Casimir bounds for a Heisenberg magnet on an infinite decorated chain of four sites per cell

Site i has spin sᵢ and spin vector Sᵢ (ħ = 1). H is the sum of h over all shifts of the site numbers by multiples of 4. Enclose the ground-state energy per cell, e₀, for
  (a) h = S₁·S₂ + S₁·S₆ + S₂·S₃ + S₂·S₄ + S₂·S₅ + S₂·S₆ + S₃·S₆, with spin 2 on sites 1 and 3; 3/2 on sites 2 and 4
  (b) h = 2S₁·S₂ + 2S₁·S₆ + 2S₂·S₃ + S₂·S₄ + S₂·S₅ + S₂·S₆ + 2S₃·S₆, with spin 1/2 on sites 1, 2 and 3; 5/2 on site 4
  (c) h = 5S₁·S₂ + 2S₁·S₆ + 5S₂·S₃ + 5S₂·S₄ + 2S₂·S₅ + S₂·S₆ + S₃·S₆, with all spins 1/2

Bounds are rounded outwards (lower ones down, upper ones up). Percentages come from the rounded numbers as printed.

(a) Giving each term its own lowest eigenvalue, e₀ ≥ −30. Larger blocks can do better, and the addition of angular momenta solves some of them. Translates of a term count as the same term.

If the spins of two groups of sites add up to p ≥ q, the scalar product of their spin vectors is at least −q(p + 1). Allowing stars (a site with some of its neighbours), write h as the sum of the left sides in
  (1/2)S₆·(S₁ + S₃ + S₅ + S₇ + S₈ + S₉) ≥ −(1/2)·(3/2)·(25/2) = −75/8
  (1/2)S₆·(S₁ + S₂ + S₃ + S₅ + S₇ + S₈ + S₉ + S₁₀) ≥ −(1/2)·(3/2)·(31/2) = −93/8
The shared terms add up: 1/2 + 1/2 = 1 for S₁·S₆, S₃·S₆, S₁·S₂, S₂·S₃, S₂·S₄, S₂·S₅; (1/2)·2 = 1 for S₂·S₆. So e₀ ≥ −21.

Over all pairs of a group with total spin S, Σ Sᵢ·Sⱼ = [S(S+1) − Σ sᵢ(sᵢ+1)]/2. Allowing fully connected groups, write h as the sum of the left sides in
  (1/3)S₂·S₄ ≥ −(1/3)·(3/2)·(5/2) = −5/4
  (1/3)S₆·(S₁ + S₃ + S₇ + S₈ + S₉) ≥ −(1/3)·(3/2)·(21/2) = −21/4
  (1/3)S₆·(S₁ + S₃ + S₅ + S₇ + S₈ + S₉) ≥ −(1/3)·(3/2)·(25/2) = −25/4
  (1/3)[S₁·S₂ + S₁·S₆ + S₂·S₆] ≥ (1/3)(0 − 6 − 2·(15/4))/2 = −9/4
  (1/3)[S₂·S₃ + S₂·S₆ + S₃·S₆] ≥ (1/3)(0 − 2·(15/4) − 6)/2 = −9/4
  (1/3)[S₂·S₅ + S₂·S₆ + S₅·S₆] ≥ −9/4
Here 1/3 + 1/3 + 1/3 = 1 for S₂·S₄, S₁·S₆, S₃·S₆, S₂·S₃, S₂·S₅, S₁·S₂, S₂·S₆. So e₀ ≥ −39/2 = −19.5. Allowing bipartite blocks (two groups with every bond between them) gains nothing.

For an upper bound, take the state, repeated every four sites, with
  S₁ᶻ = S₃ᶻ = 2, S₂ᶻ = −3/2, S₄ᶻ = 3/2
A bond between separate factors of the state gives ⟨Sᵢᶻ⟩⟨Sⱼᶻ⟩. This gives ⟨h⟩ = 2·(−3/2) + 2·(−3/2) + (−3/2)·2 + (−3/2)·(3/2) + (−3/2)·2 + (−3/2)·(−3/2) + 2·(−3/2) = −15.

Hence −19.5 ≤ e₀ ≤ −15, a gap of 30% of the trial energy's depth below the spectrum's mean (at 0).

(b) Term by term, e₀ ≥ −37/4.

Allowing stars, write h as the sum of the left sides in
  S₆·(S₁ + S₃ + S₅ + S₇) ≥ −(1/2)·3 = −3/2
  (1/2)S₆·(S₁ + S₃ + S₅ + S₇ + S₈ + S₉) ≥ −(1/2)·(1/2)·6 = −3/2
  (1/2)S₆·(S₁ + S₂ + S₃ + S₅ + S₇ + S₈ + S₉ + S₁₀) ≥ −(1/2)·(1/2)·7 = −7/4
Here 1 + 1/2 + 1/2 = 2 for S₁·S₆, S₃·S₆, S₁·S₂, S₂·S₃; 1/2 + 1/2 = 1 for S₂·S₄, S₂·S₅; (1/2)·2 = 1 for S₂·S₆. So e₀ ≥ −19/4 = −4.75.

Allowing fully connected groups, write h as the sum of the left sides in
  (1/2)S₆·(S₁ + S₃ + S₅ + S₇) ≥ −(1/2)·(1/2)·3 = −3/4
  S₆·(S₁ + S₃ + S₅ + S₇ + S₈ + S₉) ≥ −(1/2)·6 = −3
  (1/2)[S₁·S₂ + S₁·S₆ + S₂·S₆] ≥ (1/2)(3/4 − 3·(3/4))/2 = −3/8
  (1/2)[S₂·S₃ + S₂·S₆ + S₃·S₆] ≥ −3/8
Here 1/2 + 1 + 1/2 = 2 for S₁·S₆, S₃·S₆, S₁·S₂, S₂·S₃; 1/2 + 1/2 = 1 for S₂·S₆. So e₀ ≥ −9/2 = −4.5. Allowing bipartite blocks gains nothing.

For an upper bound, take the state, repeated every four sites, with
  S₁ + S₃ + S₄ (spin 7/2) and S₂ coupled to spin 3 up, with scalar product −9/4 and ⟨S₁ᶻ⟩ = ⟨S₃ᶻ⟩ = 27/56, ⟨S₂ᶻ⟩ = −3/8, ⟨S₄ᶻ⟩ = 135/56
In a group of sites at its largest spin p, Sᵢ acts as sᵢ/p times the group's spin, and an inner bond gives sᵢsⱼ. The moments follow from a rule: if spins p and q are coupled to total spin S with Sᶻ = S, the first has the mean z component [S(S+1) + p(p+1) − q(q+1)]/(2S + 2). This gives ⟨h⟩ = 2·(−9/28) + 2·(27/56)·(−3/8) + 2·(−9/28) − 45/28 + (−3/8)·(27/56) + (−3/8)·(−3/8) + 2·(27/56)·(−3/8) = −117/32 ≤ −3.6562.

Hence −4.5 ≤ e₀ ≤ −3.6562, a gap of 23% of the trial energy's depth below the spectrum's mean (at 0).

(c) Term by term, e₀ ≥ −63/4.

Allowing stars, write h as the sum of the left sides in
  3S₂·(S₁ + S₃ + S₄) ≥ −3·(1/2)·(5/2) = −15/4
  S₆·(S₁ + S₅ + S₇ + S₈ + S₉) ≥ −(1/2)·(7/2) = −7/4
  (1/2)S₆·(S₁ + S₃ + S₅ + S₇ + S₈ + S₉) ≥ −(1/2)·(1/2)·4 = −1
  (1/2)S₆·(S₁ + S₂ + S₃ + S₅ + S₇ + S₈ + S₉ + S₁₀) ≥ −(1/2)·(1/2)·5 = −5/4
Here 3 + 1 + 1/2 + 1/2 = 5 for S₁·S₂, S₂·S₃, S₂·S₄; 1 + 1/2 + 1/2 = 2 for S₁·S₆, S₂·S₅; 1/2 + 1/2 = 1 for S₃·S₆; (1/2)·2 = 1 for S₂·S₆. So e₀ ≥ −31/4 = −7.75. Allowing fully connected groups gains nothing. Allowing bipartite blocks gains nothing.

For an upper bound, take the state, repeated every four sites, with
  S₁ + S₃ + S₄ (spin 3/2) and S₂ coupled to spin 1 up, with scalar product −5/4 and ⟨S₁ᶻ⟩ = ⟨S₃ᶻ⟩ = ⟨S₄ᶻ⟩ = 5/12, ⟨S₂ᶻ⟩ = −1/4
This gives ⟨h⟩ = 5·(−5/12) + 2·(5/12)·(−1/4) + 5·(−5/12) + 5·(−5/12) + 2·(−1/4)·(5/12) + (−1/4)·(−1/4) + (5/12)·(−1/4) = −161/24 ≤ −6.7083.

Hence −7.75 ≤ e₀ ≤ −6.7083, a gap of 16% of the trial energy's depth below the spectrum's mean (at 0). A ring of 12 sites gives −6.924 (uncertified).